Raising a lower bound a few operators at a time: 6 electrons in 5 orbitals of the anion C=C=[C-]C with its C3–C4 bond stretched to 3.10 Å

The anion C₄H₅⁻ (SMILES C=C=[C-]C, with its heavy atoms numbered from the left), with its C3–C4 bond stretched from 1.49 to 3.10 Å. Bond lengths in Å: C2–C3 1.25. We keep 6 electrons in 5 atom-centred combinations of RHF/cc-pVDZ orbitals, and freeze the other 24. They are 1 = sp(C3), 2 = pz(C2), 3 = pz(C3), 4 = p(C3→C4), 5 = sp(C4→C3).

Let a_p and b_p remove an up and a down electron from orbital p, and E_pq = a_p†a_q + b_p†b_q. Then H = Σ h_pq E_pq + ½ Σ (pq|rs) (E_pq E_rs − δ_qr E_ps) is defined by these rounded integrals, with h_pq = h_qp and (pq|rs) = (qp|rs) = (rs|pq). Any others are set to zero. That can drop small repulsion integrals, apart from their mean field, which we add to h. With that and the rounding, this H is only a model of the active space. Energies are in millihartree.
h11 = −2118, h22 = −1496, h33 = −1930, h44 = −1883, h55 = −1323, h14 = −57, h15 = −19, h23 = −152, h45 = −24
(11|11) = 629, (11|22) = 295, (11|33) = 547, (11|44) = 524, (11|55) = 215, (22|22) = 621, (22|33) = 353, (22|44) = 341, (22|55) = 160, (33|33) = 616, (33|44) = 528, (33|55) = 201, (44|44) = 565, (44|55) = 219, (55|55) = 545
(12|12) = 4, (13|13) = 82, (14|14) = 79, (23|23) = 8, (24|24) = 2, (34|34) = 30, (45|45) = 5
(11|14) = −4, (11|23) = −20, (11|45) = −19, (22|14) = −5, (22|15) = −6, (22|23) = −11, (22|45) = −15, (33|14) = 6, (33|15) = −3, (33|23) = −11, (33|45) = −22, (44|14) = 21, (44|15) = −2, (44|23) = −12, (44|45) = −22, (55|14) = 27, (55|15) = 4, (55|23) = −3, (55|45) = −4
(12|13) = −11, (12|34) = −2, (13|24) = −2, (13|34) = 6, (13|35) = −2, (14|15) = −3, (14|23) = −3, (23|45) = 2, (24|34) = −2, (34|35) = −2

E₀ is the lowest energy of this finite-basis H for N↑ = 3 up and N↓ = 3 down electrons. Write u_p = a_p†a_p and d_p = b_p†b_p for the occupations. ⟨H⟩ is linear in the moments, the expectation values of normal-ordered products, which make up the reduced density matrices (RDMs). As H is real, we can take the state to be real, so that a product and its adjoint have the same moment. We also average every state over exchanging up and down, so that ⟨d1⟩ = ⟨u1⟩ and so on. Minimizing ⟨H⟩ over all values of the moments that meet a chosen set of necessary conditions is a semidefinite program, and gives a lower bound (the variational 2-RDM method, or bootstrap).

The N-representability conditions that we impose are:
- Sum rules: ⟨(N↑ − 3)X⟩ = ⟨(N↓ − 3)X⟩ = 0, where X is 1, a_p†a_q or b_p†b_q.
- Box bounds: a product of occupations has a moment between 0 and 1, and any other moment is within ±0.5.
- ⟨A†A⟩ ≥ 0 for each single operator A that is a product of one or two creators or annihilators.
- The square O†O has ⟨O†O⟩ ≥ 0 for every real combination O of the operators in a chosen basis, so that their moment matrix ⟨A†B⟩ is positive semidefinite. It has a block for each way of changing N↑ and N↓, up to exchanging them: a†a (with b†b and 1), a†b, aa, ba, a†a†, a†b†, a and a†. Complete blocks give the P (pair), Q (hole pair) and G (particle–hole) conditions.

This H is small enough to diagonalize, so we do that first. To make a trial state, we take the main kets of the exact lowest state, and optimize and round their amplitudes. This trial state, which we don't normalize, gives an upper bound. In its kets, pq creates the singlet pair a_p†b_q† + a_q†b_p†, and pp creates a_p†b_p†.
ψ = 100|11 23 55⟩ + 85|11 22 55⟩ + 62|11 33 55⟩ + 49|11 23 45⟩ + 48|11 22 45⟩ + 26|11 33 45⟩ − 13|23 44 55⟩ + 11|11 22 44⟩ + 10|11 23 44⟩ − 10|22 44 55⟩ − 9|22 33 55⟩ − 8|33 44 55⟩ + 5|11 33 44⟩ − 5|22 33 45⟩ + 2|11 25 34⟩ − 2|15 22 44⟩ − 2|15 23 44⟩
Its energy is U ≈ −5986.692, and its correlation energy, counted from the determinant of its most occupied natural orbitals, is 40. The orbitals hold 1.97, 1.15, 0.86, 0.36 and 1.66 electrons. By the gap we mean U minus the lower bound, and by a gain or loss a rise or fall of the lower bound. We also solve with complete blocks beforehand, and use that bound and E₀ to judge our progress and decide when to stop.

We start with the operators that act only within orbitals {1, 2, 3, 4} or {5}:
Complete blocks: a, a†
Block a†a: all but a1†a5, a2†a5, a3†a5, a4†a5, a5†a1, a5†a2, a5†a3, a5†a4, b1†b5, b2†b5, b3†b5, b4†b5, b5†b1, b5†b2, b5†b3 and b5†b4
Block a†b: all but a1†b5, a2†b5, a3†b5, a4†b5, a5†b1, a5†b2, a5†b3 and a5†b4
Block aa: all but a5a1, a5a2, a5a3 and a5a4
Block ba: all but b5a1, b5a2, b5a3, b5a4, b1a5, b2a5, b3a5 and b4a5
Block a†a†: all but a1†a5†, a2†a5†, a3†a5† and a4†a5†
Block a†b†: all but a1†b5†, a2†b5†, a3†b5†, a4†b5†, a5†b1†, a5†b2†, a5†b3† and a5†b4†
The bound is then −6165.8.

At each step we look for single operators or small groups that would rule out the current minimizer, and shortlist them, mainly by cheap estimates that use ψ. We try each candidate by solving again, and keep the one that raises the bound most per operator. Those that we show or work through are picked afterwards: the winner, and a sample that favours large gains and violations. Choices are made before rounding, and ties or very near ties are broken arbitrarily. Gains, losses and computed bounds follow from the rounded gaps, so a very small gain or loss shows as zero. Moments, matrix entries, weights and other diagnostics are each rounded from unrounded values, so they can disagree in the last digits, or show as zero when small. Numbers are computed in floating point unless they are called proved. Proved bounds are rounded outwards, and the windows between them come from the printed numbers, as do percentages. By the minimizer we mean the optimal moments, taken near their analytic centre if they aren't unique.

The dual solution is a certificate: it writes ⟨H⟩ as the bound plus nonnegative terms, such as weighted squares. A term's slack is its value in ψ, so the slacks add up to the gap and show where the bound, or ψ, falls short. In a tight certificate, an operator's square can therefore have a large weight only if the operator nearly annihilates ψ. A certificate's split into squares isn't unique, so squares that we quote in different places can come from different splits.

Step 1. The gap is 179.1. We try 30 candidates, and show 8.
Terms with most slack, taking at most one from each block: 44(0.5 + ⟨d5a4†a5⟩) has 36; 28(0.5 − ⟨d4a4†a5⟩) has 13; 24(0.5 + ⟨d5a1†a5⟩) has 12.
(a) The minimizer has ⟨a2†a4†a5a3⟩ = −0.5 (0.18 in ψ; coefficient 8 in ⟨H⟩, counting every term with this moment), ⟨u3a4†a5⟩ = 0.5 (0.15 in ψ; coefficient −80 in ⟨H⟩), ⟨u2⟩ = 0.60, ⟨u3⟩ = 0.41, ⟨u5⟩ = 0.74, ⟨u2u3⟩ = 0.00, ⟨u4u5⟩ = 0.02 and ⟨a2†a3⟩ = 0.46. For O = u3 − 0.9 a3†a2 − 0.8 a4†a5,
⟨O†O⟩ = ⟨u3⟩ + 0.81[⟨u2⟩ − ⟨u2u3⟩] + 0.64[⟨u5⟩ − ⟨u4u5⟩] − 1.8⟨a2†a3⟩ − 1.6⟨u3a4†a5⟩ + 1.44⟨a2†a4†a5a3⟩ = 0.41 + 0.49 + 0.46 − 0.83 − 0.80 − 0.72 = −0.99, against 0.59 in ψ.
Adding a4†a5 would constrain ⟨d5a4†a5⟩, ⟨d4a4†a5⟩, ⟨d3a4†a5⟩, ⟨u3a4†a5⟩ and 6 more, whose box-bound terms have slack 36 + 13 + 10 + 7 + 24 = 90. It gains 92.4.
(b) The minimizer has ⟨d4a4†a5⟩ = 0.5 (0.03 in ψ; coefficient −88 in ⟨H⟩) and ⟨u4⟩ = 0.27. For O = a5†a4 − d4,
⟨O†O⟩ = [⟨u4⟩ − ⟨u4u5⟩] + ⟨u4⟩ − 2⟨d4a4†a5⟩ = 0.25 + 0.27 − 1.00 = −0.48, against 0.28 in ψ.
Adding a5†a4 would constrain ⟨d5a4†a5⟩, ⟨d4a4†a5⟩, ⟨d3a4†a5⟩, ⟨u3a4†a5⟩ and 6 more, whose box-bound terms have slack 36 + 13 + 10 + 7 + 24 = 90. It gains 79.2.
(c) The minimizer has ⟨a2†b5†b4a3⟩ = −0.5 (0.15 in ψ; coefficient 8 in ⟨H⟩) and ⟨d3a4†a5⟩ = 0.5 (0.15 in ψ; coefficient −88 in ⟨H⟩). For O = b5†b4 − 0.9 u3 + 0.8 a3†a2,
⟨O†O⟩ = [⟨u4⟩ − ⟨u4u5⟩] + 0.81⟨u3⟩ + 0.64[⟨u2⟩ − ⟨u2u3⟩] − 1.8⟨d3a4†a5⟩ + 1.6⟨a2†b5†b4a3⟩ − 1.44⟨a2†a3⟩ = 0.25 + 0.33 + 0.38 − 0.90 − 0.80 − 0.66 = −1.40, against 0.19 in ψ.
Adding b5†b4 would constrain ⟨d5a4†a5⟩, ⟨d4a4†a5⟩, ⟨d3a4†a5⟩, ⟨u3a4†a5⟩ and 6 more, whose box-bound terms have slack 36 + 13 + 10 + 7 + 24 = 90. It gains 79.2.
Gains from other candidates: a5†a1 → 40.6; b4†b5 → 92.4; b5†b1 → 40.6; b5a4 → 32.1; a5†b4† → 51.4.
We keep a4†a5, which moves an electron from sp(C4→C3) to p(C3→C4).

Step 2. The gap is 86.7. We try 26 candidates, and show 8.
Slack in each block or other part of the certificate, leaving out any that rounds to zero: box bounds 64, single operators 1, a†a 10, a†b 4, ba 1, a†b† 5, a† 2.
Terms with most slack: 24(0.5 + ⟨d5a1†a5⟩) has 12; 18(0.5 − ⟨u2a1†a5⟩) has 9.
(a) The minimizer has ⟨d2a1†a5⟩ = 0.5 (0.00 in ψ; coefficient −24 in ⟨H⟩) and ⟨d3a1†a5⟩ = 0.5 (0.00 in ψ; coefficient −12 in ⟨H⟩). For A = b5†b1, B = u1, C = u2 and D = u3,
⟨A†A⟩ = ⟨u1⟩ − ⟨u1u5⟩ = 0.24
⟨A†B⟩ = ⟨d1a1†a5⟩ = −0.5, ⟨B†B⟩ = ⟨u1⟩ = 0.98
⟨A†C⟩ = ⟨d2a1†a5⟩ = 0.5, ⟨B†C⟩ = ⟨u1u2⟩ = 0.58, ⟨C†C⟩ = ⟨u2⟩ = 0.59
⟨A†D⟩ = ⟨d3a1†a5⟩ = 0.5, ⟨B†D⟩ = ⟨u1u3⟩ = 0.40, ⟨C†D⟩ = ⟨u2u3⟩ = 0.00, ⟨D†D⟩ = ⟨u3⟩ = 0.42
So O = A + 0.7B − 0.7C − 0.7D has ⟨O†O⟩ = −1.8, against 0.18 in ψ.
Adding b5†b1 would constrain ⟨d5a1†a5⟩, ⟨u2a1†a5⟩, ⟨d2a1†a5⟩, ⟨a1†b4†b1a5⟩ and 4 more, whose box-bound terms have slack 12 + 9 + 8 + 6 + 12 = 47. It gains 46.5.
(b) The minimizer has ⟨a1†b4†b1a5⟩ = 0.5 (0.00 in ψ; coefficient −12 in ⟨H⟩), ⟨u3a1†a5⟩ = −0.5 (0.00 in ψ; coefficient −4 in ⟨H⟩), ⟨u3⟩ = 0.42, ⟨u4⟩ = 0.26, ⟨u5⟩ = 0.76, ⟨u1u4⟩ = 0.24, ⟨u1u5⟩ = 0.74 and ⟨d3a1†a4⟩ = 0.00. For O = a1†a5 − 0.8 b1†b4 + 0.5 u3,
⟨O†O⟩ = [⟨u5⟩ − ⟨u1u5⟩] + 0.64[⟨u4⟩ − ⟨u1u4⟩] + 0.25⟨u3⟩ − 1.6⟨a1†b4†b1a5⟩ + ⟨u3a1†a5⟩ − 0.8⟨d3a1†a4⟩ = 0.02 + 0.01 + 0.11 − 0.80 − 0.50 + 0.00 = −1.16, against 0.13 in ψ.
Adding a1†a5 would constrain ⟨d5a1†a5⟩, ⟨u2a1†a5⟩, ⟨d2a1†a5⟩, ⟨a1†b4†b1a5⟩ and 4 more, whose box-bound terms have slack 12 + 9 + 8 + 6 + 12 = 47. It gains 47.1.
Gains from other candidates: a5†a2 → 9.9; b1†b5 → 45.9; b5†b2 → 9.9; a5†b1 → 26.1; a5†b1† → 28.2; a5†b3† → 9.3.
We keep a1†a5, which moves an electron from sp(C4→C3) to sp(C3). Since a1†a5 puts an electron into the nearly full sp(C3), it nearly annihilates ψ, and its square averages to only 0.013 there. The new certificate has a1†a5 in the square of a1†a5 + 0.84 u5 − 0.19 d2 − 0.67 + …, with weight 64, and its cross terms with a1†a5 supply all of the coefficient −24 of ⟨d2a1†a5⟩ in ⟨H⟩.

In tables, O combines the new operators, and perhaps some already in the basis, so that its square has a negative average at the minimizer.

Step 3. The gap is 39.6. We try 29 candidates, and show 9.
Terms with most slack: the square of u5 + 0.54 a4†a5 + 0.15 d5 − 1.23 + … with weight 367 has 9; the square of a5†b5† + 0.31 a1†b1† + 0.06 a3†b3† + 0.06 a4†b4† + … with weight 390 has 4.1; 8.0(0.5 − ⟨a3†b4†b3a5⟩) has 4.0.
The off-diagonal moments that lower the minimizer's energy most, relative to ψ, are ⟨a4†a5⟩ = 0.42 (0.36 in ψ; coefficient −96 in ⟨H⟩), ⟨d1a4†a5⟩ = 0.42 (0.36 in ψ; coefficient −76 in ⟨H⟩) and ⟨a4†b5†b4a5⟩ = −0.25 (0.16 in ψ; coefficient 10 in ⟨H⟩).
The minimizer has ⟨a1†b3†b5a3⟩ = 0.5 (0.00 in ψ; coefficient −8 in ⟨H⟩), ⟨u3⟩ = 0.42, ⟨u1u3⟩ = 0.40 and ⟨u3u5⟩ = 0.31. For O = b1†b3 − 0.9 a5†a3,
⟨O†O⟩ = [⟨u3⟩ − ⟨u1u3⟩] + 0.81[⟨u3⟩ − ⟨u3u5⟩] − 1.8⟨a1†b3†b5a3⟩ = 0.02 + 0.09 − 0.90 = −0.79, against 0.063 in ψ.
Adding a5†a3 would constrain ⟨a3†b4†b3a5⟩, ⟨a3†b3†b5a4⟩, ⟨a1†b5†b3a3⟩ and ⟨a1†b3†b5a3⟩, whose box-bound terms have slack 4.0 + 4.0 + 4.0 + 4.0 = 16.0. It gains 15.8.
Other candidates:
add | O | ⟨O†O⟩ | in ψ | gain
a3†a5 | a3†a5 − b1†b3 − 0.8 b3†b4 | −1.2 | 0.55 | 13.6
b5†b3 | a1†a3 − 0.9 b5†b3 | −0.80 | 0.063 | 15.8
a3†b5 | a1†b3 + 0.7 a3†b5 | −0.48 | 0.24 | 6.9
a5†b3 | a5†b3 + 0.9 a3†b4 | −0.69 | 0.16 | 8.0
b5a4, b4a5 | b3a3 − 0.8 b5a4 − 0.8 b4a5 | −1.5 | 0.54 | 11.8
b1a5 | b3a3 − 0.8 b1a5 + 0.6 b1a4 | −0.54 | 0.36 | 3.6
a4†b5† | a3†b3† − a4†b5† | −0.49 | 0.42 | 10.0
a5†b3† | a3†b1† − 0.8 a5†b3† | −0.68 | 0.073 | 7.7
We keep a5†a3, which moves an electron from pz(C3) to sp(C4→C3). The operator a5†a3 + 0.4 a4†a3 puts an electron into the combination of orbitals φ5 + 0.4φ4 (where φ_p is orbital p), which already holds 0.99 up electrons. So its square averages to only 0.0043 in ψ, against 0.068 for a5†a3 alone. The new certificate has a5†a3 in the square of a5†a3 + 0.48 a1†a2 + 0.37 a4†a3 − 0.16 b1†b3 + …, with weight 26, and its cross terms with a5†a3 supply all of the coefficient −8 of ⟨a1†b3†b5a3⟩ in ⟨H⟩.

Step 4. The gap is 23.82. We try 29 candidates, and show 7.
Slack by part: single operators 0.5, a†a 13.3, a†b 3.8, ba 1.2, a†b† 5.0.
(a) The minimizer has ⟨a4†a5⟩ = 0.42 (0.36 in ψ; coefficient −96 in ⟨H⟩) and ⟨u3u5⟩ = 0.31 (0.36 in ψ). For A = a3†a5† and B = a3†a4†,
⟨A†A⟩ = 1 − ⟨u3⟩ − ⟨u5⟩ + ⟨u3u5⟩ = 0.140
⟨A†B⟩ = −⟨a4†a5⟩ + ⟨u3a4†a5⟩ = −0.256, ⟨B†B⟩ = 1 − ⟨u3⟩ − ⟨u4⟩ + ⟨u3u4⟩ = 0.436
So O = A + 0.6B has ⟨O†O⟩ = −0.010, against 0.019 in ψ.
Adding a3†a5† gains 0.41.
(b) The minimizer has ⟨a4†a5⟩ = 0.419 (0.36 in ψ; coefficient −96 in ⟨H⟩), ⟨a4†b4†b5a5⟩ = −0.01 (0.07 in ψ; coefficient 10 in ⟨H⟩), ⟨u5⟩ = 0.76 (0.83 in ψ), ⟨u4⟩ = 0.261, ⟨u4u5⟩ = 0.016 and ⟨d5a4†a5⟩ = 0.37. For O = b5†b4 − 0.7 d5 + 0.3 a4†a5,
⟨O†O⟩ = [⟨u4⟩ − ⟨u4u5⟩] + 0.49⟨u5⟩ + 0.09[⟨u5⟩ − ⟨u4u5⟩] − 1.4⟨a4†a5⟩ + 0.6⟨a4†b4†b5a5⟩ − 0.42⟨d5a4†a5⟩ = 0.245 + 0.372 + 0.067 − 0.587 − 0.006 − 0.155 = −0.064, against 0.052 in ψ.
Adding b5†b4 gains 8.73.
(c) The minimizer has ⟨a4†b5†b4a5⟩ = −0.25 (0.16 in ψ; coefficient 10 in ⟨H⟩), ⟨u4d4⟩ = 0.01, ⟨u4d5⟩ = 0.26 and ⟨d4a4†a5⟩ = 0.05. For O = a4†b5† + a5†b4† + 0.9 a4†b4†,
⟨O†O⟩ = 2[1 − ⟨u4⟩ − ⟨u5⟩ + ⟨u4d5⟩] + 0.81[1 − 2⟨u4⟩ + ⟨u4d4⟩] + 2⟨a4†b5†b4a5⟩ + 3.6[⟨d4a4†a5⟩ − ⟨a4†a5⟩] = 0.48 + 0.40 − 0.50 − 1.33 = −0.95, against 0.01 in ψ.
Adding a4†b5† and a5†b4† gains 10.28, and separately they gain 6.38 and 6.38.
Gains from other candidates: a5†a4 and b5†b4 → 13.06; b5†b1 → 2.72; a4†b5 → 5.07; b5a4 and b4a5 → 8.47.
We keep b5†b4, which moves an electron from p(C3→C4) to sp(C4→C3). To see why b5†b4 and the constant go together, note that b5†b4|11 23 45⟩ = |11 23 55⟩. These kets have amplitudes 49 and 100 in ψ, so they cancel in b5†b4 − 0.49. Its square averages to 0.057 in ψ, against 0.17 for b5†b4 alone. The new certificate has b5†b4 in the square of b5†b4 + 0.46 d4 − 0.13 u4 − 0.85 + …, with weight 185, and its cross terms with b5†b4 supply −49 of the coefficient −88 of ⟨d4a4†a5⟩ in ⟨H⟩.

Step 5. The gap is 15.09. We try 27 candidates.
Slack by part: single operators 0.1, a†a 8.6, a†b 3.7, ba 1.3, a†b† 1.4.
Off the diagonal, the energy is lowered most by ⟨a4†b5†b4a5⟩ = −0.23 (0.16 in ψ; coefficient 10 in ⟨H⟩), ⟨d4a4†a5⟩ = 0.08 (0.03 in ψ; coefficient −88 in ⟨H⟩) and ⟨a1†b1†b3a3⟩ = −0.049 (−0.026 in ψ; coefficient 164 in ⟨H⟩).
As a check, we then solve for each operator not yet in block a†a, with these gains: a2†a5 → 0.00; a3†a5 → 0.94; a5†a1 → 0.64; a5†a2 → 0.55; a5†a4 → 4.33; b1†b5 → 0.28; b2†b5 → 0.00; b3†b5 → 1.00; b4†b5 → 4.13; b5†b1 → 0.74; b5†b2 → 0.03; b5†b3 → 0.02.
And for each not yet in block a†b: a1†b5 → 0.10; a2†b5 → 0.16; a3†b5 → 0.10; a4†b5 → 4.21; a5†b1 → 0.30; a5†b2 → 0.03; a5†b3 → 0.12; a5†b4 → 6.78.
And for each not yet in block ba: b5a1 → 0.26; b5a2 → 0.00; b5a3 → 0.28; b5a4 → 2.86; b1a5 → 0.26; b2a5 → 0.00; b3a5 → 0.28; b4a5 → 2.86.
And for each not yet in block a†a†: a1†a5† → 0.21; a2†a5† → 0.00; a3†a5† → 0.00; a4†a5† → 0.08.
And for each not yet in block a†b†: a1†b5† → 1.44; a2†b5† → 0.14; a3†b5† → 0.03; a4†b5† → 5.17; a5†b1† → 1.44; a5†b2† → 0.14; a5†b3† → 0.03; a5†b4† → 5.17.
The best of these is also the best of our candidates. We keep a5†b4, which moves an electron from p(C3→C4) to sp(C4→C3) and flips its spin. Note that a5†b4|11 23 44⟩ = −a4†b4|11 23 45⟩. These kets have amplitudes 10 and 49 in ψ, so they cancel in a5†b4 + 0.2 a4†b4. Its square averages to 0.00041 in ψ, against 0.0077 for a5†b4 alone. The new certificate has a5†b4 in the square of a5†b4 + 0.16 a4†b4 − 0.13 a5†b5 + 0.05 a1†b4 + …, with weight 246, and its cross terms with a5†b4 supply −64 of the coefficient −96 of ⟨a4†a5⟩ in ⟨H⟩.

Step 6. The gap is 8.31. We try 27 candidates, and show 7.
Terms with most slack: the square of b5†b4 + 0.84 d4 + 0.73 u5 − 1.26 + … with weight 89 has 1.9; the square of a1†b1† + 0.34 a5†b5† + 0.2 a3†b3† + 0.14 a2†b2† + … with weight 354 has 0.8; the square of a5†b4 − 0.6 a3†b3 + 0.56 a3†b2 + 0.55 a1†b1 + … with weight 105 has 0.7.
(a) The minimizer has ⟨a4†b5†b4a5⟩ = 0.048 (0.16 in ψ; coefficient 10 in ⟨H⟩), ⟨u4⟩ = 0.20, ⟨u5⟩ = 0.82, ⟨u4d4⟩ = 0.03, ⟨u4d5⟩ = 0.19, ⟨u5d5⟩ = 0.63, ⟨a4†a5⟩ = 0.36, ⟨d4a4†a5⟩ = 0.04 and ⟨d5a4†a5⟩ = 0.33. For O = a4†b4 − a5†b5 − 0.9 a4†b5,
⟨O†O⟩ = [⟨u4⟩ − ⟨u4d4⟩] + [⟨u5⟩ − ⟨u5d5⟩] + 0.81[⟨u5⟩ − ⟨u4d5⟩] + 2⟨a4†b5†b4a5⟩ − 1.8[⟨a4†a5⟩ − ⟨d4a4†a5⟩] − 1.8⟨d5a4†a5⟩ = 0.17 + 0.19 + 0.51 + 0.10 − 0.58 − 0.59 = −0.20, against 0.010 in ψ.
Adding a4†b5 gains 2.28.
(b) The minimizer has ⟨a2†b4†b2a4⟩ = 0.032 (0.004 in ψ; coefficient 4 in ⟨H⟩), ⟨d4a2†a3⟩ = 0.091 (0.083 in ψ; coefficient −48 in ⟨H⟩), ⟨a2†b4†b2a5⟩ = −0.012 (0.004 in ψ; coefficient 0 in ⟨H⟩), ⟨u2d4⟩ = 0.134, ⟨u2d5⟩ = 0.46, ⟨u3d4⟩ = 0.074, ⟨d2a4†a5⟩ = 0.218, ⟨a2†b4†b3a4⟩ = −0.007 and ⟨a2†b5†b3a4⟩ = 0.006. For O = b4a3 − 0.9 b4a2 + 0.9 b2a4 − 0.5 b2a5,
⟨O†O⟩ = ⟨u3d4⟩ + 1.62⟨u2d4⟩ + 0.25⟨u2d5⟩ − 1.8⟨d4a2†a3⟩ + 1.8⟨a2†b4†b3a4⟩ − ⟨a2†b5†b3a4⟩ − 1.62⟨a2†b4†b2a4⟩ + 0.9⟨a2†b4†b2a5⟩ − 0.9⟨d2a4†a5⟩ = 0.406 (diagonal) − 0.441 (cross terms) = −0.035, against 0.024 in ψ.
Adding b2a5 gains 0.27.
Gains from other candidates: a3†a5 → 0.84; a5†a4 → 0.72; a5†b1 → 0.39; a2†a5† and a3†a5† → 0.38; a4†b5† and a5†b4† → 2.25.
We keep a4†b5, which moves an electron from sp(C4→C3) to p(C3→C4) and flips its spin. The operator a4†b5 − 2.3 a4†b4 takes an electron from the combination of orbitals φ5 − 2.3φ4, which holds only 0.02 down electrons. So its square averages to only 0.019 in ψ, against 0.66 for a4†b5 alone. The new certificate has a4†b5 in the square of a5†b4 + 0.56 a4†b4 − 0.54 a5†b5 − 0.45 a4†b5 + …, with weight 135, and its cross terms with a4†b5 supply −69 of the coefficient −96 of ⟨a4†a5⟩ in ⟨H⟩.

Step 7. The gap is 6.03. We try 26 candidates, and show 10.
Slack by part: a†a 4.0, a†b 0.9, ba 0.3, a†b† 0.8.
Terms with most slack: the square of u5 + 0.76 d2 + 0.64 d5 − 1.87 + … with weight 61 has 1.3; the square of a1†b1† + 0.21 a3†b3† + 0.14 a4†b4† + 0.07 a2†b2† + … with weight 437 has 0.6.
Off the diagonal, the energy is lowered most by ⟨a1†b1†b3a3⟩ = −0.039 (−0.026 in ψ; coefficient 164 in ⟨H⟩), ⟨a1†a4⟩ = 0.014 (0.006 in ψ; coefficient −228 in ⟨H⟩), ⟨a1†b1†b4a4⟩ = −0.094 (−0.083 in ψ; coefficient 158 in ⟨H⟩) and ⟨a1†b1†b3a2⟩ = 0.045 (0.029 in ψ; coefficient −44 in ⟨H⟩).
add | O | ⟨O†O⟩ | in ψ | gain
a5†a1 | b1†b4 − 0.9 a5†a1 − 0.3 a4†a1 | −0.053 | 0.0045 | 0.47
a5†a4 | b5†b4 − 0.9 a5†a4 − 0.24 d5 + 0.17 u5 + 0.06 u3 | −0.0026 | 0.0010 | 0.18
b5†b1 | a1†a4 − 0.9 b5†b1 − 0.3 b4†b1 | −0.053 | 0.0045 | 0.44
a2†b5 | a1†b3 + a2†b4 − 0.5 a2†b5 | −0.020 | 0.020 | 0.14
a5†b1 | a1†b4 + 0.9 a5†b1 + 0.3 a4†b1 | −0.055 | 0.0043 | 0.40
a2†a5†, a3†a5† | a3†a5† + 0.7 a2†a5† + 0.2 a3†a4† | −0.011 | 0.0029 | 0.54
a1†b5† | a1†b5† − 0.8 a3†b3† − 0.7 a3†b2† | −0.059 | 0.0020 | 0.24
a4†b5† | a1†b1† − a4†b5† − 0.3 a4†b4† | −0.058 | 0.0073 | 0.79
a5†b1† | a5†b1† − 0.8 a3†b3† − 0.7 a2†b3† | −0.059 | 0.0020 | 0.24
a5†b4† | a1†b1† − a5†b4† − 0.3 a4†b4† | −0.058 | 0.0073 | 0.79
We keep a4†b5†, which puts a pair into p(C3→C4) and sp(C4→C3). Note that a5†b5†|11 23 44⟩ = −a4†b5†|11 23 45⟩. These kets have amplitudes 10 and 49 in ψ, so they cancel in a5†b5† + 0.2 a4†b5†. Its square averages to 0.000072 in ψ, against 0.0073 for a5†b5† alone. The new certificate has a4†b5† in the square of a5†b5† + 0.38 a4†b5† + 0.15 a1†b4† − 0.04 a1†b1† + …, with weight 351, and its cross terms with a4†b5† supply −11 of the coefficient −12 of ⟨a1†b1†b5a4⟩ in ⟨H⟩.

Step 8. The gap is 5.24. We try 26 candidates, and show 10.
(a) The minimizer has ⟨a1†b2†b3a5⟩ = −0.04 (0.00 in ψ; coefficient 0 in ⟨H⟩). For A = a1†b2†, B = a5†b3† and C = a4†b3†,
⟨A†A⟩ = 1 − ⟨u1⟩ − ⟨u2⟩ + ⟨u1d2⟩ = 0.010
⟨A†B⟩ = ⟨a1†b2†b3a5⟩ = −0.036, ⟨B†B⟩ = 1 − ⟨u3⟩ − ⟨u5⟩ + ⟨u3d5⟩ = 0.117
⟨A†C⟩ = ⟨a1†b2†b3a4⟩ = 0.004, ⟨B†C⟩ = −⟨a4†a5⟩ + ⟨d3a4†a5⟩ = −0.218, ⟨C†C⟩ = 1 − ⟨u3⟩ − ⟨u4⟩ + ⟨u3d4⟩ = 0.45
So O = A + 0.9B + 0.4C has ⟨O†O⟩ = −0.042, against 0.014 in ψ.
Adding a5†b3† gains 0.10.
(b) The minimizer has ⟨a1†a2†a5a3⟩ = 0.022 (0.000 in ψ; coefficient 0 in ⟨H⟩) and ⟨u5a2†a3⟩ = 0.376 (0.391 in ψ; coefficient −12 in ⟨H⟩). For A = a2†a5†, B = a3†a5† and C = a1†a2†,
⟨A†A⟩ = 1 − ⟨u2⟩ − ⟨u5⟩ + ⟨u2u5⟩ = 0.073
⟨A†B⟩ = −⟨a2†a3⟩ + ⟨u5a2†a3⟩ = −0.088, ⟨B†B⟩ = 1 − ⟨u3⟩ − ⟨u5⟩ + ⟨u3u5⟩ = 0.101
⟨A†C⟩ = ⟨a1†a5⟩ − ⟨u2a1†a5⟩ = −0.001, ⟨B†C⟩ = ⟨a1†a2†a5a3⟩ = 0.022, ⟨C†C⟩ = 1 − ⟨u1⟩ − ⟨u2⟩ + ⟨u1u2⟩ = 0.010
So O = A + B − 0.9C has ⟨O†O⟩ = −0.032, against 0.015 in ψ.
Adding a2†a5† and a3†a5† gains 0.73, and separately they gain 0.00 and 0.11.
Gains from other candidates: a3†a5 → 0.27; a5†a1 → 0.29; b3†b5 → 0.32; b5†b1 → 0.26; b5†b3 → 0.02; a5†b2 → 0.09; b5a4 → 0.09; a5†b2† → 0.28.
We keep a2†a5† and a3†a5†. The operator a3†a5† + 1.2 a2†a5† puts an electron into the bonding combination of pz(C3) and pz(C2), φ3 + 1.2φ2, which already holds 0.98 up electrons. So its square averages to only 0.0082 in ψ, against 0.10 for a3†a5† alone. The new certificate has a3†a5† in the square of a3†a5† + 0.75 a2†a5† + 0.31 a3†a4† − 0.2 a1†a3† + …, with weight 51, and its cross terms with a3†a5† supply −32 of the coefficient −96 of ⟨a4†a5⟩ in ⟨H⟩.

Step 9. The gap is 4.51. We try 25 candidates, and show 11.
Slack by part: single operators 0.02, a†a 2.40, a†b 0.74, ba 0.38, a†a† 0.09, a†b† 0.88.
(a) The minimizer has ⟨a1†b5†b3a2⟩ = −0.034 (0.000 in ψ; coefficient 0 in ⟨H⟩), ⟨u1⟩ = 0.980, ⟨u2⟩ = 0.575, ⟨u3⟩ = 0.429, ⟨u5⟩ = 0.825, ⟨u1d5⟩ = 0.809, ⟨u2d3⟩ = 0.318, ⟨a1†b5†b2a3⟩ = 0 and ⟨a2†b3†b2a3⟩ = 0.315. For O = a5†b1† + 0.8 a3†b2† − 0.7 a2†b3†,
⟨O†O⟩ = [1 − ⟨u1⟩ − ⟨u5⟩ + ⟨u1d5⟩] + 1.13[1 − ⟨u2⟩ − ⟨u3⟩ + ⟨u2d3⟩] + 1.6⟨a1†b5†b3a2⟩ − 1.4⟨a1†b5†b2a3⟩ − 1.12⟨a2†b3†b2a3⟩ = 0.004 + 0.355 − 0.054 + 0.000 − 0.353 = −0.048, against 0.0040 in ψ.
Adding a5†b1† gains 0.29.
(b) The minimizer has ⟨a1†b5†b3a2⟩ = −0.034 (0.000 in ψ; coefficient 0 in ⟨H⟩) and ⟨a1†b5†b3a3⟩ = 0.033 (0.000 in ψ; coefficient −8 in ⟨H⟩). For A = b3†b4, B = a1†a2, C = a1†a3 and D = b3†b5,
⟨A†A⟩ = ⟨u4⟩ − ⟨u3u4⟩ = 0.108
⟨A†B⟩ = ⟨a1†b4†b3a2⟩ = 0.005, ⟨B†B⟩ = ⟨u2⟩ − ⟨u1u2⟩ = 0.011
⟨A†C⟩ = ⟨a1†b4†b3a3⟩ = −0.005, ⟨B†C⟩ = ⟨a2†a3⟩ − ⟨u1a2†a3⟩ = 0.001, ⟨C†C⟩ = ⟨u3⟩ − ⟨u1u3⟩ = 0.013
⟨A†D⟩ = ⟨a4†a5⟩ − ⟨u3a4†a5⟩ = 0.208, ⟨B†D⟩ = ⟨a1†b5†b3a2⟩ = −0.034, ⟨C†D⟩ = ⟨a1†b5†b3a3⟩ = 0.033, ⟨D†D⟩ = ⟨u5⟩ − ⟨u3u5⟩ = 0.470
So O = A − 0.9B + 0.8C − 0.6D has ⟨O†O⟩ = −0.042, against 0.031 in ψ.
Adding b3†b5 gains 0.26.
Gains from other candidates: a5†a4 → 0.20; b5†b1 → 0.26; b1a5 → 0.17; b4a5 → 0.11; a4†a5† → 0.01; a1†b5† → 0.27; a2†b5† → 0.15; a5†b2† → 0.15; a5†b3† → 0.09.
We keep a5†b1†, which puts a pair into sp(C3) and sp(C4→C3). Since a5†b1† puts an electron into the nearly full sp(C3), it nearly annihilates ψ, and its square averages to only 0.0008 there. The new certificate has a5†b1† in the square of a1†b1† − 0.27 a5†b1† − 0.25 a3†b2† − 0.13 a5†b5† + …, with weight 111, and its cross terms with a5†b1† supply 7.9 of the coefficient 16 of ⟨d5a1†a5⟩ in ⟨H⟩.

Step 10. The gap is 4.22. We try 28 candidates, and show 10.
(a) The minimizer has ⟨u4⟩ = 0.191 (0.180 in ψ). For A = a4†a5† and B = a1†a4†,
⟨A†A⟩ = 1 − ⟨u4⟩ − ⟨u5⟩ + ⟨u4u5⟩ = 0
⟨A†B⟩ = ⟨a1†a5⟩ − ⟨u4a1†a5⟩ = 0.0021, ⟨B†B⟩ = 1 − ⟨u1⟩ − ⟨u4⟩ + ⟨u1u4⟩ = 0.0032
So O = A − 0.5B has ⟨O†O⟩ = −0.0013, against 0.00065 in ψ.
Adding a4†a5† gains 0.07.
(b) The minimizer has ⟨a1†b5†b2a3⟩ = −0.018 (0.000 in ψ; coefficient 0 in ⟨H⟩) and ⟨u3u4⟩ = 0.084 (0.073 in ψ). For A = b3†b4, B = a1†a3, C = a1†a2 and D = b2†b5,
⟨A†A⟩ = ⟨u4⟩ − ⟨u3u4⟩ = 0.1073
⟨A†B⟩ = ⟨a1†b4†b3a3⟩ = −0.0039, ⟨B†B⟩ = ⟨u3⟩ − ⟨u1u3⟩ = 0.013
⟨A†C⟩ = ⟨a1†b4†b3a2⟩ = 0.0040, ⟨B†C⟩ = ⟨a2†a3⟩ − ⟨u1a2†a3⟩ = 0.0010, ⟨C†C⟩ = ⟨u2⟩ − ⟨u1u2⟩ = 0.010
⟨A†D⟩ = −⟨a2†a4†a5a3⟩ = −0.1833, ⟨B†D⟩ = ⟨a1†b5†b2a3⟩ = −0.0178, ⟨C†D⟩ = ⟨a1†b5†b2a2⟩ = 0.010, ⟨D†D⟩ = ⟨u5⟩ − ⟨u2u5⟩ = 0.352
So O = A + 0.8B − 0.7C + 0.6D has ⟨O†O⟩ = −0.011, against 0.023 in ψ.
Adding b2†b5 gains 0.27.
Gains from other candidates: a5†a1 → 0.09; b3†b5 → 0.17; b4†b5 → 0.18; b5†b1 → 0.09; a5†b3 → 0.07; b5a1 → 0.24; b1a5 → 0.24; a1†b5† → 0.02.
We keep b2†b5, which moves an electron from sp(C4→C3) to pz(C2). The operator b2†b5 − 2.3 b2†b4 takes an electron from the combination of orbitals φ5 − 2.3φ4, which holds only 0.02 down electrons. So its square averages to only 0.053 in ψ, against 0.36 for b2†b5 alone. The new certificate has b2†b5 in the square of a4†a3 − 0.92 b3†b4 + 0.89 a5†a3 − 0.63 b2†b5 + 0.38 b2†b4 + …, with weight 14.

Step 11. The gap is 3.95. We try 26 candidates, and show 7.
Off the diagonal, the energy is lowered most by ⟨a1†a4⟩ = 0.014 (0.006 in ψ; coefficient −228 in ⟨H⟩), ⟨a1†b1†b3a3⟩ = −0.036 (−0.026 in ψ; coefficient 164 in ⟨H⟩) and ⟨a1†b1†b4a4⟩ = −0.090 (−0.083 in ψ; coefficient 158 in ⟨H⟩).
add | O | ⟨O†O⟩ | in ψ | gain
a5†a1 | a5†a1 − 0.9 d2 + 0.8 b2†b3 + 0.45 a4†a1 + 0.34 u3 − 0.1 b3†b2 | −0.011 | 0.022 | 0.13
a5†a4 | (no short one found with round coefficients and a sizeable violation) | – | – | 0.20
b5†b1 | b5†b1 + 0.8 a2†a3 − 0.5 u2 + 0.45 b4†b1 − 0.3 d2 + 0.24 u3 | −0.0071 | 0.024 | 0.14
a5†b2 | a1†b2 + a5†b2 − 0.7 a1†b3 + 0.5 a4†b2 + 0.1 a3†b1 | −0.019 | 0.0077 | 0.03
a5†b3 | a5†b3 + 0.8 a1†b2 + 0.4 a4†b3 | −0.011 | 0.0077 | 0.06
b5a4, b4a5 | b4a4 − 0.4 b5a4 − 0.4 b4a5 + 0.3 b5a5 + 0.13 b1a1 | −0.0043 | 0.0017 | 0.16
a5†b4† | a5†b5† + 0.7 a4†b5† + 0.7 a5†b4† + 0.6 a1†b4† + 0.6 a4†b1† + 0.6 a4†b4† | −0.00058 | 0.0033 | 0.02
We keep a5†a4, which moves an electron from p(C3→C4) to sp(C4→C3). The operator a5†a4 − 0.4 u5 takes an electron from the combination of orbitals φ4 − 0.4φ5, which holds only 0.02 up electrons. So its square averages to only 0.015 in ψ, against 0.17 for a5†a4 alone. The new certificate has a5†a4 in the square of a5†a4 + 0.51 u4 − 0.49 d5 − 0.4 u5 + …, with weight 118.

Step 12. The gap is 3.75. We try 29 candidates, and show 8.
add | O | ⟨O†O⟩ | in ψ | gain
a5†a2 | a5†a2 + 0.8 b1†b2 − 0.7 b1†b3 + 0.5 a4†a3 − 0.1 a3†a1 | −0.011 | 0.011 | 0.17
a5†a2, b5†b2 | a5†a2 + 0.9 b5†b2 + 0.7 b1†b2 + 0.5 a4†a3 + 0.5 b4†b3 | −0.020 | 0.018 | 0.21
a5†b3 | a5†b3 + 0.7 a1†b2 + 0.4 a4†b3 | −0.0079 | 0.0066 | 0.04
b5a4 | b4a4 + 0.6 b3a3 − 0.5 b5a4 − 0.38 b2a2 + 0.13 b1a1 + 0.12 b5a5 | −0.0032 | 0.0051 | 0.06
b4a5 | b4a4 + 0.6 b3a3 − 0.5 b4a5 − 0.38 b2a2 + 0.13 b1a1 + 0.12 b5a5 | −0.0032 | 0.0051 | 0.06
a2†b5† | a2†b5† − 0.9 a3†b1† + 0.4 a2†b4† | −0.013 | 0.0067 | 0.06
a2†b5†, a3†b5†, a5†b3† | a3†b1† − 0.9 a2†b5† − 0.5 a2†b4† + 0.2 a3†b5† − 0.04 a5†b3† | −0.014 | 0.0083 | 0.28
a5†b4† | a4†b5† − a5†b4† − 0.6 a5†b1† | −0.0017 | 0.00045 | 0.02
We keep a5†a2, which moves an electron from pz(C2) to sp(C4→C3). Note that a5†a3|11 23 45⟩ = a5†a2|11 22 45⟩. These kets have amplitudes 49 and 48 in ψ, so they cancel in a5†a3 − a5†a2. Its square averages to 0.011 in ψ, against 0.068 for a5†a3 alone. The new certificate has a5†a2 in the square of a5†a2 − 0.94 a5†a3 + 0.4 a1†a2 + 0.32 a4†a2 + …, with weight 48, and its cross terms with a5†a2 supply −31 of the coefficient −60 of ⟨u2a4†a5⟩ in ⟨H⟩.

Step 13. The gap is 3.58. We try 28 candidates, and show 9.
Terms with most slack: the square of u2 + 0.71 d2 + 0.56 u5 − 1.34 + … with weight 207 has 0.7; the square of a1†b1† + 0.15 a3†b3† + 0.12 a4†b4† − 0.1 a4†b1† + … with weight 504 has 0.36.
add | O | ⟨O†O⟩ | in ψ | gain
a5†a1 | a5†a1 − 0.8 d2 + 0.7 u1 − 0.7 b3†b2 + 0.5 a4†a1 + 0.2 a3†a2 | −0.013 | 0.026 | 0.09
b5†b1 | b5†b1 − 0.8 u2 − 0.7 a3†a2 + 0.7 d1 + 0.5 b4†b1 + 0.2 b3†b2 | −0.013 | 0.026 | 0.12
b5†b3 | a5†a2 + 0.9 b5†b3 + 0.7 b4†b3 + 0.4 a4†a3 − 0.4 a5†a3 − 0.3 b4†b2 | −0.0025 | 0.012 | 0.06
a5†b1 | a2†b3 + 0.9 a1†b4 + 0.7 a5†b1 − 0.6 a2†b2 + 0.2 a4†b1 | −0.0051 | 0.0029 | 0.08
b5a4 | b4a4 + 0.7 b3a3 − 0.5 b5a4 − 0.4 b3a2 + 0.16 b1a1 + 0.16 b5a5 | −0.0051 | 0.0044 | 0.15
b5a4, b4a5 | b4a4 − 0.4 b5a4 − 0.4 b4a5 + 0.3 b5a5 + 0.13 b1a1 | −0.0039 | 0.0017 | 0.22
b4a5 | b4a4 + 0.7 b3a3 − 0.5 b4a5 − 0.4 b2a3 + 0.16 b1a1 + 0.16 b5a5 | −0.0051 | 0.0044 | 0.15
a5†b3† | a1†b3† + 0.8 a5†b3† + 0.4 a4†b3† | −0.0077 | 0.0079 | 0.04
a5†b4† | a4†b5† − a5†b4† − 0.8 a5†b1† | −0.0024 | 0.00067 | 0.02
We keep b5a4, which takes a pair from p(C3→C4) and sp(C4→C3). Note that b5a4|11 23 45⟩ = b5a5|11 23 55⟩. These kets have amplitudes 49 and 100 in ψ, so they cancel in b5a4 − 0.49 b5a5. Its square averages to 0.015 in ψ, against 0.17 for b5a4 alone. The new certificate has b5a4 in the square of b3a3 + 0.91 b4a4 − 0.42 b5a4 + 0.11 b5a5 + …, with weight 33, and its cross terms with b5a4 supply −3.1 of the coefficient −16 of ⟨d5a4†a5⟩ in ⟨H⟩.

Step 14. The gap is 3.43. We try 25 candidates, and show 8.
add | O | ⟨O†O⟩ | in ψ | gain
a5†a1 | a5†a1 − 0.8 d2 + 0.7 u1 − 0.7 b3†b2 + 0.5 a4†a1 + 0.2 a3†a2 | −0.012 | 0.026 | 0.09
b5†b1 | b5†b1 − 0.8 u2 − 0.7 a3†a2 + 0.7 d1 + 0.5 b4†b1 + 0.2 b3†b2 | −0.012 | 0.026 | 0.12
a1†b5 | a2†b2 − 0.9 a1†b4 − 0.8 a2†b3 + 0.56 a3†b3 + 0.5 a1†b5 + 0.14 a4†b1 | −0.0017 | 0.0017 | 0.04
a5†b1 | a2†b3 + 0.8 a1†b4 − 0.6 a2†b2 + 0.6 a5†b1 + 0.17 a4†b1 | −0.0033 | 0.0022 | 0.08
a5†b2 | a1†b2 + 0.9 a5†b2 − 0.5 a1†b3 + 0.4 a4†b2 + 0.1 a3†b1 | −0.013 | 0.0068 | 0.05
b5a1 | b2a3 − 0.76 b3a3 − 0.6 b2a2 − 0.4 b4a1 + 0.18 b5a1 − 0.08 b1a1 | −0.00075 | 0.0044 | 0.05
b4a5 | b4a4 − 0.36 b5a4 − 0.35 b4a5 + 0.25 b5a5 + 0.13 b1a1 − 0.05 b1a4 | −0.0010 | 0.0013 | 0.07
a2†b5† | a2†b5† − 0.9 a3†b1† + 0.4 a2†b4† | −0.017 | 0.0067 | 0.08
We keep b5†b1, which moves an electron from sp(C3) to sp(C4→C3).

Step 15. The gap is 3.31. We try 27 candidates, and show 10.
Slack by part: single operators 0.03, a†a 2.09, a†b 0.30, ba 0.23, a†a† 0.02, a†b† 0.64.
add | O | ⟨O†O⟩ | in ψ | gain
b5†b2 | a5†a2 + b5†b2 + 0.5 a4†a3 + 0.5 b4†b3 | −0.0068 | 0.017 | 0.04
b5†b3 | b5†b3 + 0.9 a5†a2 + 0.85 b4†b3 + 0.5 a4†a3 − 0.37 b4†b2 | −0.0024 | 0.013 | 0.05
a1†b5 | a1†b1 − 0.8 a2†b2 − 0.8 a3†b3 + 0.6 a1†b4 − 0.6 a1†b5 − 0.08 a4†b1 | −0.0019 | 0.0010 | 0.07
a5†b1 | a2†b3 + 0.8 a1†b4 − 0.6 a2†b2 + 0.6 a5†b1 + 0.17 a4†b1 | −0.0031 | 0.0022 | 0.08
b1a5 | b3a2 − 0.8 b3a3 − 0.6 b2a2 − 0.4 b1a4 + 0.2 b1a5 − 0.08 b1a1 | −0.0013 | 0.0049 | 0.07
b4a5 | b4a4 − 0.37 b5a4 − 0.37 b4a5 + 0.26 b5a5 + 0.13 b1a1 | −0.00086 | 0.0016 | 0.07
a2†b5†, a3†b5† | a2†b5† + 0.6 a3†b5† + 0.4 a2†b4† + 0.3 a3†b4† | −0.0045 | 0.00076 | 0.18
a2†b5†, a3†b5†, a5†b2† | a5†b2† + 0.9 a2†b5† + 0.6 a3†b5† + 0.4 a4†b2† | −0.010 | 0.0069 | 0.19
a5†b2† | a5†b2† + 0.53 a4†b2† − 0.2 a1†b3† − 0.13 a2†b4† + 0.11 a4†b3† − 0.08 a3†b4† | −0.00033 | 0.0035 | 0.00
a5†b4† | a4†b5† − a5†b4† − 0.6 a5†b1† | −0.00068 | 0.00045 | 0.01
We keep a2†b5† and a3†b5†. The new certificate has a3†b5† in the square of a2†b5† + 0.53 a3†b5† + 0.42 a2†b4† + 0.27 a3†b4† + …, with weight 64, and its cross terms with a3†b5† supply −18 of the coefficient −96 of ⟨a4†a5⟩ in ⟨H⟩.

With 17 operators added, the bound is −5989.82 and the gap is 3.13. We stop here, because little is left to gain in this way.

Gains from completing one block: a†a → 0.16; a†b → 0.17; aa → 0.00; ba → 0.16; a†a† → 0.03; a†b† → 0.07.
Completing every block, which gives all of P, Q and G, would leave a gap of 2.574. Adding the T1 and T2 conditions as well, ⟨O†O + OO†⟩ ≥ 0 for every cubic O, would leave 0.334.

To see which of the first 14 choices still matter, we take each out of the final basis in turn:
operators | gain when added | loss if removed now
a4†a5 | 92.4 | 0.43
a1†a5 | 47.1 | 0.02
a5†a3 | 15.8 | 0.11
b5†b4 | 8.73 | 0.01
a5†b4 | 6.78 | 0.21
a4†b5 | 2.28 | 0.32
a4†b5† | 0.79 | 0.37
a2†a5†, a3†a5† | 0.73 | 0.00
a5†b1† | 0.29 | 0.50
b2†b5 | 0.27 | 0.32
a5†a4 | 0.20 | 0.05
a5†a2 | 0.17 | 0.19
b5a4 | 0.15 | 0.16
b5†b1 | 0.12 | 0.01

The sum-of-squares certificate for the conditions that we chose, rounded to rational numbers and verified in exact arithmetic, proves E₀ ≥ −5989.82. These are some of its main squares:
weight | operator | slack
288 | u2 + 0.47 u3 + 0.42 u5 − 0.97 + … | 0.52
224 | a5†a4 + 0.4 u4 − 0.4 u5 − 0.29 d5 + … | 0.14
171 | u3 − 0.78 d2 − 0.52 d5 − 0.49 d4 + … | 0.20
80 | a3†b2† − 0.93 a2†b3† + 0.18 a4†b1† + 0.09 a4†b5† + … | 0.02
69 | b3a3 + 0.83 b2a2 − 0.66 b3a2 − 0.66 b2a3 + … | 0.15
66 | a3†b3 − 0.69 a3†b2 − 0.5 a4†b4 + 0.24 a2†b2 + … | 0.11

With the trial state, we have proved −5989.82 ≤ E₀ ≤ −5986.69, a window of 3.13, or 7.8% of ψ's correlation energy. Our earlier diagonalization gave E₀ ≈ −5987.00, so the lower bound is off by 2.82 and the upper by 0.31.